Hydrogen in a lens-shaped cavity

Hard paraboloids keep an electron to r + z < 4 and r − z < 8, with H = −½∇² − 1/r, in atomic units. Enclose E, the lowest level with L_z = 1, in the 3D continuum.

Bounds are rounded outwards (lower ones down, upper ones up), as are the least and greatest ratios before they are added. Gaps come from the printed numbers.

The cavity runs from z = −4 to 2, so the free atom gives E ≥ −0.125. The ball of radius 2 about the nucleus fits inside, so a local-energy bound in it gives E ≤ 1.577. The ball of radius 6 contains the cavity, so a local-energy bound in it gives E ≥ −0.0556.

With ξ = r + z, η = r − z and ψ = (x + iy) f(ξ)g(η), r(H − ε)ψ/ψ = α(ξ) + β(η) − 1, where
  αf = −ξf″ − 2f′ − ½εξf,
  βg = −ηg″ − 2g′ − ½εηg.
For positive f and g that vanish at the wall, min α + min β ≥ 1 proves E ≥ ε, and max α + max β ≤ 1 proves E ≤ ε, since (H − ε)ψ/ψ then has one sign (Barta). Put ξ = 4t in f and η = 8t in g, with derivatives in t from now on. When a quotient's numerator and denominator are expanded in t^j(1 − t)^(n − j), it is a weighted mean of the ratios of their coefficients.

At ε = 0.17:
  αf = −0.25t f″ − 0.5f′ − 0.34t f, and a finite α needs f″(1) = −2f′(1),
  f = (1 − t)(92 − 55t + t² + 5t³ − t⁴) = 92 − 147t + 56t² + 4t³ − 6t⁴ + t⁵,
  α = (73.5 − 41.78t − 3.8t² + 7.16t³ − 1.7t⁴ + 0.34t⁵)/(92 − 55t + t² + 5t³ − t⁴),
  with ratios 73.5/92 ≈ 0.79891, 325.72/405 ≈ 0.80425, 564.08/701 ≈ 0.80468, 480.08/598 ≈ 0.80281, 201.6/252 ≈ 0.80000, 33.72/42 ≈ 0.80286.
  βg = −0.125t g″ − 0.25g′ − 0.68t g, and a finite β needs g″(1) = −2g′(1),
  g = (1 − t)(6 + t − 4t² + t³) = 6 − 5t − 5t² + 5t³ − t⁴,
  β = (1.25 + 0.92t − 3.18t² + 2.72t³ − 0.68t⁴)/(6 + t − 4t² + t³),
  with ratios 1.25/6 ≈ 0.20833, 5.92/25 ≈ 0.23680, 7.08/35 ≈ 0.20229, 4.12/20 ≈ 0.20600, 1.03/4 ≈ 0.25750.
Since 0.7989 + 0.2022 > 1, E ≥ 0.17.

At ε = 0.19:
  αf = −0.25t f″ − 0.5f′ − 0.38t f,
  f = (1 − t)(39 − 23t + t² + t³) = 39 − 62t + 24t² − t⁴,
  α = (31 − 19.82t + 3.74t² − 0.38t³ − 0.38t⁴)/(39 − 23t + t² + t³),
  with ratios 31/39 ≈ 0.79487, 104.18/133 ≈ 0.78331, 130.28/166 ≈ 0.78482, 71.64/90 ≈ 0.79600, 14.16/18 ≈ 0.78667.
  βg = −0.125t g″ − 0.25g′ − 0.76t g,
  g = (1 − t)(16 + 3t − 9t² + t⁴) = 16 − 13t − 12t² + 9t³ + t⁴ − t⁵,
  β = (3.25 + 0.09t − 3.53t² + 3.09t³ − 0.76t⁵)/(16 + 3t − 9t² + t⁴),
  with ratios 3.25/16 ≈ 0.20313, 16.34/83 ≈ 0.19687, 29.33/163 ≈ 0.17994, 25.54/151 ≈ 0.16914, 12.2/66 ≈ 0.18485, 2.14/11 ≈ 0.19455.
Since 0.7960 + 0.2032 < 1, E ≤ 0.19.

Polynomials fitted to flatten α and β do better, and are checked exactly. Numerical solutions guide the fits and each ε. The ranges are taken at ε ≈ E, and gaps are relative to the rise 0.304 above the free level. Degree 2 gave no enclosure.
degree | range of α | range of β | lower | upper | relative gap | seconds
3 | 0.041 | 0.13 | 0.15 | 0.27 | 0.39 | 0.2
4 | 0.0057 | 0.017 | 0.173 | 0.185 | 0.039 | 0.2
6 | 1.7e-5 | 2.2e-4 | 0.17915 | 0.17926 | 3.6e-4 | 0.1
8 | 2.7e-8 | 1.3e-6 | 0.17920456 | 0.17920520 | 2.1e-6 | 0.1
11 | 3.9e-13 | 4.3e-10 | 0.17920488374 | 0.17920488395 | 6.9e-10 | 0.2
α and β approach the separation constants 0.7962 and 0.2038 (uncertified).

Varying the limit on r + z:
limit on r + z | lower | upper
2.8 | 0.38483 | 0.38484
3.6 | 0.23223 | 0.23224
4 | 0.17920 | 0.17921
5.6 | 0.04968 | 0.04969